A wire network of four cells at flux 1/12 per square

1 · 2 2
3 2 2 2
3 2 4 ·

Equal digits mark the unit squares of one cell, and thin wires follow the cells' outlines. With f = 1/12 flux quanta per square, bound the lowest eigenvalue λ of (−i d/ds − a)², where a is the vector potential along a wire and junctions are Kirchhoff. In a superconductor, λ sets the Little–Parks shift of Tc.

Bounds are rounded outwards (lower ones down, upper ones up). Percentages come from the printed bounds.

From the picture's lower left corner, the junctions are at A(0, 2), B(1, 2), C(3, 1), D(1, 0), E(2, 0). A ring of length P whose flux is δ from an integer costs at least (2πδ/P)². Share out each wire's kinetic energy among rings:

cells enclosed | wires | P | flux | level | share | share×level ≥
1 | AB AB′ | 4 | 1/12 | π²/576 | 1/2 | 0.0085
2 | BC BD CE′ DE | 12 | 1/2 | π²/144 | 1/6 | 0.0114
3 | AB AD BD | 6 | 1/6 | π²/324 | 1/6 | 0.0050
4 | CE CE′ | 4 | 1/12 | π²/576 | 1/3 | 0.0057
1, 3 | AB′ AD BD | 8 | 1/4 | π²/256 | 1/3 | 0.0128
2, 3 | AB AD BC CE′ DE | 14 | 2/3 | π²/441 | 1/3 | 0.0074
2, 4 | BC BD CE DE | 12 | 7/12 | 25π²/5184 | 1/3 | 0.0158

No wire's shares may exceed 1 in all, and each wire collects share×level from every ring through it. The phase θ is for later.

wire | cells beside it | ℓ | θ = 2πf∫x dy | share used | cost per probability
AB | 1, 3 | 1 | 0 | 1 | 0.0085 + 0.0050 + 0.0074 = 0.0209
AB′ | 1 | 3 | −π/6 | 5/6 | 0.0085 + 0.0128 = 0.0213
AD | 3 | 3 | 0 | 5/6 | 0.0050 + 0.0128 + 0.0074 = 0.0252
BC | 2 | 7 | −π | 5/6 | 0.0114 + 0.0074 + 0.0158 = 0.0346
BD | 2, 3 | 2 | −π/3 | 1 | 0.0114 + 0.0050 + 0.0128 + 0.0158 = 0.0450
CE | 4 | 2 | −π/2 | 2/3 | 0.0057 + 0.0158 = 0.0215
CE′ | 2, 4 | 2 | −π/3 | 5/6 | 0.0114 + 0.0057 + 0.0074 = 0.0245
DE | 2 | 1 | 0 | 5/6 | 0.0114 + 0.0074 + 0.0158 = 0.0346

The cheapest wire bounds the whole, so λ ≥ 0.0209, set by AB. From above, London's trial state has constant modulus. If its phase winds (0, 1, 0, 0) times around the cells, its loop currents 2πj obey Kirchhoff's equations, with lengths as resistances and winding − flux as the source:

4j₁ − j₃ = −1/12
12j₂ − 2j₃ − 2j₄ = 1 − 1/2
−j₁ − 2j₂ + 6j₃ = −1/6
−2j₂ + 4j₄ = −1/12

Thus j ≈ (−0.02567, 0.03815, −0.01934, −0.00176), and Σj×(right side) ≈ 0.024584. Times 4π², over the total length 21, this gives λ ≤ 0.04622. The windings (0, 0, 0, 0) give the next-lowest value, 0.08522.

Solving on each wire gives an exact count. The levels below k² number Σ⌊kℓ/π⌋ plus the negative pivots of the Hermitian matrix with diagonal Σ cot kℓ and off-diagonals −Σexp(iθ)/sin kℓ.

Here every kℓ is below π, so only the pivots count.

k | pivots, A to E | count
0.2124 | 7.34, 2.95, 4.16, 3.94, 0.00092 | 0
0.2125 | 7.34, 2.95, 4.16, 3.93, −0.0030 | 1

The count gives 0.045113 ≤ λ ≤ 0.045157. The rings reach 46% of that upper bound, and London's exceeds it by 2.4%.

The three methods at this and other fields:

flux f | rings' bound, best shares | λ | London's bound | windings
1/12 | 0.0225 | 0.045113 to 0.045157 | 0.0463 | (0, 1, 0, 0)
1/6 | 0.0366 | 0.0608 to 0.0609 | 0.0805 | (0, 1, 0, 0)
1/4 | 0.0593 | 0.0975 to 0.0976 | 0.163 | (0, 1, 1, 0)
1/3 | 0.0288 | 0.0930 to 0.0931 | 0.127 | (0, 2, 1, 0)
5/12 | 0.0327 | 0.111 to 0.112 | 0.183 | (0, 3, 1, 0)
1/2 | 0.0618 | 0.112 to 0.113 | 0.248 | (0, 3, 1, 1)